Ising model on the simple cubic lattice, with J₁, J₂, J₃ and Y

The infinite simple cubic lattice consists of the integer points (x, y, z), with metric R² = x² + y² + z². Each site has a spin σ = ±1, and H = Σ J σᵢσⱼ + Σ Y σᵢσⱼσₖσₗ, counting each pair once, with couplings labelled by symmetry class. Y acts on every image of the square (0,0,0), (1,0,0), (0,1,0), (1,1,0) (3 per site).

class | R² | example | pairs per site
1 | 1 | (0,0,0) to (1,0,0) | 3
2 | 2 | (0,0,0) to (1,1,0) | 6
3 | 3 | (0,0,0) to (1,1,1) | 4

Bound the ground-state energy per site, E₀, for (J₁, J₂, J₃, Y) = (3, 2, 1, 1), (3, 2, 1, −1), (6, 1, −2, 1) and (3, 1, −1, 1).

With spatial averages C = ⟨σᵢσⱼ⟩ and U = ⟨σᵢσⱼσₖσₗ⟩, the energy per site is E = 3J₁C₁ + 6J₂C₂ + 4J₃C₃ + 3YU. An inequality that holds in every state of a small cluster can be averaged over all the cluster's symmetry images. That makes it a linear constraint on these moments in any configuration, periodic or not. Below, a, b, c, … are the values on a cluster's sites, in order, and brackets give the classes of their pairs. Each step adds a constraint that the last optimum violates, and minimizes E again. The steps were picked from a wider search, with the final certificate known.

For (3, 2, 1, 1), E = 9C₁ + 12C₂ + 4C₃ + 3U. Term by term, E ≥ −28 at the moments (C₁, C₂, C₃, U) = (−1, −1, −1, −1).
On the right triangle a (0,0,0), b (1,0,0), c (0,1,0) [ab, ac in class 1; bc in 2], ⟨(a+b+c)²⟩ = 3 + 4C₁ + 2C₂ ≥ 1, as the sum is odd, so L₁ = 1 + 2C₁ + C₂ ≥ 0. It was −2 at the last optimum; now linear programming gives E ≥ −19 at (0, −1, −1, −1).
On the equilateral triangle a (1,0,0), b (0,1,0), c (0,0,1) [all pairs in class 2], (a+b+c)² ≥ 1 gives L₂ = 1 + 3C₂ ≥ 0. It was −2; now E ≥ −14 at (−1/3, −1/3, −1, −1).
On (0,0,0), (1,1,0), (0,0,1) [ac in 1; ab in 2; bc in 3], (a+b+c)² ≥ 1 gives L₃ = 1 + C₁ + C₂ + C₃ ≥ 0. It was −2/3; now E ≥ −34/3 at (−1/3, −1/3, −1/3, −1).
On the square a (0,0,0), b (1,0,0), c (0,1,0), d (1,1,0) [ab, ac, bd, cd in 1; ad, bc in 2; abcd in U], ⟨(1−a)(1−b)(1−c)(1−d) + (1+a)(1+b)(1+c)(1+d)⟩ = 2 + 8C₁ + 4C₂ + 2U, so L₄ = 1 + 4C₁ + 2C₂ + U ≥ 0. It was −2; now E ≥ −53/6 at (1/6, −1/3, −5/6, −1).
On the sites of L₄, ⟨(1−a)(1+b)(1+c)(1−d) + (1+a)(1−b)(1−c)(1+d)⟩ = 2 − 8C₁ + 4C₂ + 2U, so L₅ = 1 − 4C₁ + 2C₂ + U ≥ 0. It was −4/3; now E ≥ −23/3 at (0, −1/3, −2/3, −1/3).
On a (0,0,0), b (0,1,0), c (1,1,0), d (0,0,1), e (1,0,1) [ab, ad, bc, de in 1; ac, ae, bd, ce in 2; be, cd in 3], ⟨(a+b+c+d+e)²⟩ = 5 + 8C₁ + 8C₂ + 4C₃ ≥ 1, so L₆ = 1 + 2C₁ + 2C₂ + C₃ ≥ 0. It was −1/3; now E ≥ −7 at (0, 0, −1, −1).
The certificate is E + 7 = (15/8)L₄ + (9/8)L₅ + 3L₆ + (1 + C₃), in which no term is negative. From above, a search of periodic cells suggests σ = −1 only at (0,0,0), (1,0,0), (0,1,0), (0,0,1), with periods (2,0,0), (0,2,0), (0,0,2) (8-site cell). Per cell 12 of 24, 24 of 48 and 32 of 32 pairs are antiparallel, which matches the optimum, so E₀ = −7.
Relative to the ordering energy (a uniformly random configuration’s energy minus this one’s), 7, the gap went 300%, 171%, 100%, 62%, 26%, 9.5%, 0, and dropping one constraint reopens it to 24% (L₄), 17% (L₅) or 9.5% (L₆). For general couplings the multipliers are (3J₁ − 6J₂ + 18Y)/8 on L₄, (6J₂ + 6Y − 3J₁)/8 on L₅, 3J₂ − 3Y on L₆ and 4J₃ + 3Y − 3J₂ on (1 + C₃). Varying Y alone, the proof holds for 2/3 ≤ Y ≤ 2.

For (3, 2, 1, −1), E = 9C₁ + 12C₂ + 4C₃ − 3U. With L₁ to L₆, E ≥ −26/3 at (−1/3, −1/3, 1/3, 1).
On a (0,0,0), b (1,0,0), c (0,1,0), d (0,0,1), e (1,1,1) [ab, ac, ad in 1; bc, bd, be, cd, ce, de in 2; ae in 3], ⟨(a+b+c+d+e)²⟩ = 5 + 6C₁ + 12C₂ + 2C₃ ≥ 1, so L₇ = 2 + 3C₁ + 6C₂ + C₃ ≥ 0. It was −2/3; now E ≥ −8 at (−3/7, −1/7, 1/7, 1).
The certificate is E + 8 = 3L₆ + L₇ + 3(1 − U). Take σ = −1 only where z ≡ 0 mod 2 (2-site cell). Per cell 2 of 6, 8 of 12 and 8 of 8 pairs are antiparallel, and the moments are (1/3, −1/3, −1, 1), so E₀ = −8.
Relative to the ordering energy, 8, the gap went 8.3%, 0, and dropping one constraint reopens it to 19% (L₆) or 8.3% (L₇). The simpler choice of σ = +1 everywhere has moments (1, 1, 1, 1), so the certificate's nonzero terms are L₆ = 6 and L₇ = 12, and it lies 3·6 + 12 = 30 above the lower bound.

For (6, 1, −2, 1), E = 18C₁ + 6C₂ − 8C₃ + 3U. With L₁ to L₇, E ≥ −17 at (−1, 1, 1, 1).
On the sites of L₃, (a−b+c)² ≥ 1 gives L₈ = 1 + C₁ − C₂ − C₃ ≥ 0. It was −2; now E ≥ −13 at (−1/3, −1/3, 1, 1).
The certificate is E + 13 = 4L₄ + 2L₈ + 6(1 − C₃) + (1 − U). Take σ = −1 only where y + z ≡ 0 mod 2 (2-site cell). Per cell 4 of 6, 8 of 12 and 0 of 8 pairs are antiparallel, which matches the optimum, so E₀ = −13.
Relative to the ordering energy, 13, the gap went 31%, 0, and dropping one constraint reopens it to 46% (L₄) or 31% (L₈). As C₂ = −1/3 + (1/6)L₄ − (2/3)L₈ + (2/3)(1 − C₃) + (1/6)(1 − U), any configuration within ε of E₀ has −1/3 − (1/3)ε ≤ C₂ ≤ −1/3 + (1/6)ε.

For (3, 1, −1, 1), E = 9C₁ + 6C₂ − 4C₃ + 3U. With L₁ to L₈, E ≥ −7 at (0, −1/3, 1, −1/3).
The certificate is E + 7 = (21/8)L₄ + (3/8)L₅ + 4(1 − C₃). Take σ = +1 only at (0,0,0), with periods (1,1,1), (1,−1,1), (−1,1,1) (4-site cell). Per cell 6 of 12, 12 of 24 and 0 of 16 pairs are antiparallel, and the moments are (0, 0, 1, −1), so E₀ = −7.
Relative to the ordering energy, 7, dropping one constraint reopens the gap to 71% (L₄) or 7.1% (L₅). The simpler choice of σ = −1 only where y + z ≡ 0 mod 2 (2-site cell) has moments (−1/3, −1/3, 1, 1), so the certificate's nonzero term is L₅ = 8/3, and it lies (3/8)·(8/3) = 1 above the lower bound.

The searches whose results were kept took 1 s.